Driven two-mode Jaynes–Cummings model with a Kerr term: bounds on ⟨σz⟩

A doublet (σz = ±1, σ₊ = σ₋† = |↑⟩⟨↓|) couples to untruncated oscillators a and b. In units of a's quantum,
H = a†a + b†b + 0.1σz + 0.1a†²a² + 0.2(abσ₊ + a†b†σ₋) + (σ₊ + σ₋).
Enclose ⟨σz⟩ in the lowest of the states that H connects to |1,0,↓⟩ (one quantum in a, none in b).

Bounds are rounded outwards (lower ones down, upper ones up), and pivots are rounded down. Widths come from the printed numbers.

abσ₊ annihilates |1,0,↓⟩, and σ₊ and a†b†σ₋ alternately generate |1,0,↓⟩, |1,0,↑⟩, |2,1,↓⟩, |2,1,↑⟩, |3,2,↓⟩, …. In this chain d(n) = ⟨n|H|n⟩ and β(n) = ⟨n−1|H|n⟩², counting sites from 0.
|j+1,j,↓⟩: d(2j) = (j+1) + j − 0.1 + 0.1j(j+1) = 0.1j² + 2.1j + 0.9, β(2j) = 0.04j(j+1).
|j+1,j,↑⟩: d(2j+1) = (j+1) + j + 0.1 + 0.1j(j+1) = 0.1j² + 2.1j + 1.1, β(2j+1) = 1.
Thus d = 0.9, 1.1, 3.1, 3.3, 5.5, 5.7, 8.1, 8.3, … and β = 0, 1, 0.08, 1, 0.24, 1, 0.48, 1, ….

The lowest state is a trial state for H + εσz, whose lowest level therefore obeys E(ε) ≤ E(0) + ε⟨σz⟩. So E(0) is needed from above, and E(±ε) from below. The state ψ = (100, −92, 9, −3) has Σψ² = 18554 and Σdψ² = 9000 + 9310.4 + 251.1 + 29.7 = 18591.2, and the links subtract 2(9200√1 + 828√0.08 + 27√1) ≥ 18922.3, so ⟨H⟩ ≤ (18591.2 − 18922.3)/18554 ≤ −0.0178. Its own value of σz, (−10000 + 8464 − 81 + 9)/18554 ≈ −0.0867, is no bound.

For ε = 0.05, d(2j) = 0.1j² + 2.1j + 0.85 and d(2j+1) = 0.1j² + 2.1j + 1.15. For any weight q > 0, a link can lower the energy by at most qψ(n)² + (β/q)ψ(n−1)², by a completed square. So H ≥ diag R, with R(n) = d(n) − q(n) − β(n+1)/q(n+1) and q(0) = 0. The weights q(2j) = 1.25(j+1) and q(2j+1) = 3.2 give, for n ≥ 1,
R(2j) = 0.1j² + 2.1j + 0.85 − 1.25(j+1) − 0.3125 = 0.1j² + 0.85j − 0.7125,
R(2j+1) = 0.1j² + 2.1j + 1.15 − 3.2 − 0.032(j+1) = 0.1j² + 2.068j − 2.082.
Beyond site 3, R(n) ≥ R(4) = 1.3875 ≥ x = −0.0237, so there the pivots of H − x, eliminated inwards by p(n) = d(n) − x − β(n+1)/p(n+1), are at least q(n). From q(4) = 3.75, rounding down:
p(3): 3.3737 − 0.24/3.75 → 3.3097
p(2): 3.0737 − 1/3.3097 → 2.7715
p(1): 1.1737 − 0.08/2.7715 → 1.1448
p(0): 0.8737 − 1/1.1448 → 0.0001
All are positive, so E(0.05) ≥ −0.0237.

For ε = −0.05, d(2j) = 0.1j² + 2.1j + 0.95 and d(2j+1) = 0.1j² + 2.1j + 1.05. The same q gives R(2j) = 0.1j² + 0.85j − 0.6125 and R(2j+1) = 0.1j² + 2.068j − 2.182. Beyond site 3, R(n) ≥ R(4) = 1.4875 ≥ x = −0.0148, and from q(4) = 3.75:
p(3): 3.2648 − 0.24/3.75 → 3.2008
p(2): 3.1648 − 1/3.2008 → 2.8523
p(1): 1.0648 − 0.08/2.8523 → 1.0367
p(0): 0.9648 − 1/1.0367 → 0.0002
So E(−0.05) ≥ −0.0148.

Hence ⟨σz⟩ ≥ (−0.0237 + 0.0178)/0.05 = −0.118 and ⟨σz⟩ ≤ (−0.0178 + 0.0148)/0.05 = −0.06. With more digits in the energies:
last site kept | ε | lower | upper | width/range of σz
1 | ±0.1 | −0.28 | 0.60 | 0.44
1 | ±0.01 | −1.55 | 1.38 | 1.5
1 | ±0.001 | −14.7 | 14.5 | 15
3 | ±0.1 | −0.138 | −0.039 | 0.050
3 | ±0.01 | −0.097 | −0.081 | 0.0080
3 | ±0.001 | −0.117 | −0.061 | 0.028
6 | ±0.1 | −0.138 | −0.039 | 0.050
6 | ±0.01 | −0.0941 | −0.0843 | 0.0049
6 | ±0.001 | −0.08970 | −0.08871 | 5.0e-4

The curvature −E″(0) ≈ 0.98 adds about 0.98|ε| to the width at small ε, while errors in the energies are divided by |ε|. From the row with last site 6 and ε = ±0.001, −0.08970 ≤ ⟨σz⟩ ≤ −0.08871.